A waveguide of width 3 with three bulges

x | 0 | 2 | 5 | 8 | 14 | 16 | 22 | 28 | 32 | 33
ceiling | 3 | 7 | 5 | 3 | 5 | 6 | 2 | −2 | 0 | −1
floor | 0 | 1 | 1 | −1 | −1 | 0 | −1 | −3 | −4 | −4

Two hard walls run straight between these heights, and level beyond them. Bound the eigenvalues λₙ of −∇² below the continuum.

Bounds are rounded outwards (lower ones down, upper ones up), and all levels with the potential V are rounded down. Gaps and percentages come from the printed numbers.

The continuum's edge is π²/9 = 1.096623. A cross-section of width w costs at least V = π²/w², so the lowest level of −f″ + Vf is a lower bound. Trial states f(x) times the local transverse ground state instead see W = V + (π²(a² + ab + b²)/3 + (a − b)²/4)/w², where a and b are the floor's and ceiling's slopes. So every level of −f″ + Wf is an upper bound (Born–Huang).

x | w | a, b | Ww²
0 to 2 | 3 to 6 | 1/2, 2 | 11π²/4 + 9/16 = 27.70
2 to 5 | 6 to 4 | 0, −2/3 | 31π²/27 + 1/9 = 11.44
5 to 8 | 4 | −2/3, −2/3 | 13π²/9 = 14.26
8 to 14 | 4 to 6 | 0, 1/3 | 28π²/27 + 1/36 = 10.26
14 to 16 | 6 | 1/2, 1/2 | 5π²/4 = 12.34
16 to 22 | 6 to 3 | −1/6, −2/3 | 43π²/36 + 1/16 = 11.85
22 to 28 | 3 to 1 | −1/3, −2/3 | 34π²/27 + 1/36 = 12.46
28 to 32 | 1 to 4 | −1/4, 1/2 | 17π²/16 + 9/64 = 10.63
32 to 33 | 4 to 3 | 0, −1 | 4π²/3 + 1/4 = 13.41

At the energy edge − κ², the solution that decays on the left starts with f′/f = κ. By Sturm, a level lies lower exactly if f has a node or ends with f′/f < −κ. In unit steps, integrate with each step's least V at κ = 0.87, and with its largest W at κ = 0.81. The integration carries unrounded values.

to x | w there | least V | f′/f | largest W | f′/f
1 | 9/2 | 0.487 | 0.552 | 3.078 | 1.582
2 | 6 | 0.274 | 0.310 | 1.368 | 1.034
3 | 16/3 | 0.274 | 0.185 | 0.402 | 0.486
4 | 14/3 | 0.347 | 0.162 | 0.525 | 0.386
5 | 4 | 0.453 | 0.235 | 0.715 | 0.471
6 | 4 | 0.617 | 0.402 | 0.891 | 0.612
7 | 4 | 0.617 | 0.479 | 0.891 | 0.655
8 | 4 | 0.617 | 0.510 | 0.891 | 0.667
9 | 13/3 | 0.526 | 0.463 | 0.641 | 0.526
10 | 14/3 | 0.453 | 0.396 | 0.547 | 0.417
11 | 5 | 0.395 | 0.324 | 0.471 | 0.317
12 | 16/3 | 0.347 | 0.250 | 0.411 | 0.217
13 | 17/3 | 0.307 | 0.174 | 0.361 | 0.110
14 | 6 | 0.274 | 0.091 | 0.320 | −0.014
15 | 6 | 0.274 | 0.021 | 0.343 | −0.117
16 | 6 | 0.274 | −0.045 | 0.343 | −0.248
17 | 11/2 | 0.274 | −0.117 | 0.392 | −0.398
18 | 5 | 0.326 | −0.148 | 0.474 | −0.601
19 | 9/2 | 0.395 | −0.110 | 0.585 | −1.086
20 | 4 | 0.487 | 0.035 | 0.741 | −76.3
21 | 7/2 | 0.617 | 0.280 | 0.967 | node
22 | 3 | 0.806 | 0.551 | 1.317 | –
23 | 8/3 | 1.097 | 0.804 | 1.752 | –
24 | 7/3 | 1.388 | 0.993 | 2.288 | –
25 | 2 | 1.813 | 1.192 | 3.114 | –
26 | 5/3 | 2.467 | 1.443 | 4.484 | –
27 | 4/3 | 3.553 | 1.782 | 7.007 | –
28 | 1 | 5.552 | 2.277 | 12.456 | –
29 | 7/4 | 3.223 | 1.715 | 10.627 | –
30 | 5/2 | 1.579 | 1.166 | 3.470 | –
31 | 13/4 | 0.934 | 0.841 | 1.700 | –
32 | 4 | 0.617 | 0.618 | 1.006 | –
33 | 3 | 0.617 | 0.557 | 1.490 | –

The first ends above −0.87 with no node, so no level is below 0.3397. The second has a node, so λ₁ ≤ 0.4406. These and finer steps give these levels, where with V only the first is a bound:

step | levels with V | with W
1 | 0.3558, 0.4827, 0.5406, 0.7150, 0.8666, 0.9699, 1.0234 | 0.4371, 0.6558, 0.8163, 0.9129
1/4 | 0.3672, 0.5191, 0.5669, 0.7420, 0.9008, 1.0481, 1.0664 | 0.4212, 0.6276, 0.7560, 0.8678
1/32 | 0.3709, 0.5306, 0.5761, 0.7506, 0.9116, 1.0704, 1.0794 | 0.4170, 0.6199, 0.7393, 0.8568, 1.08939

Cutting off a lead 1.5 widths down with a Robin wall of coefficient κ leaves a tail that costs at least its threshold minus κ². So λₙ is at least the smaller of that and the cut region's n-th level, which finite elements bound by Lehmann–Goerisch. The same functions, with tails that decay at the rate κ, give upper bounds. Binding is the edge minus the upper bound.

n | κ | lower | upper | binding/edge | gap/binding
1 | 0.8342 | 0.400556 | 0.400557 | 63.5% | 0.00014%
2 | 0.7068 | 0.596822 | 0.596825 | 45.6% | 0.00060%
3 | 0.6482 | 0.676242 | 0.676245 | 38.3% | 0.00071%
4 | 0.5264 | 0.819413 | 0.819416 | 25.3% | 0.0011%
5 | 0.2874 | 1.01394 | 1.01396 | 7.54% | 0.024%
6 | 0.006063 | 1.096571 | 1.096586 | 0.0034% | 41%

Neumann cuts at x = 0 and 33 leave level 7 at or above 1.173, so exactly six levels lie below the edge. Of the binding energies of the first five, in steps of 1/32, V gives 104%, 113%, 124%, 125% and 224%, and W gives 98%, 95%, 85%, 87% and 9%. The stepped V also has one spurious level.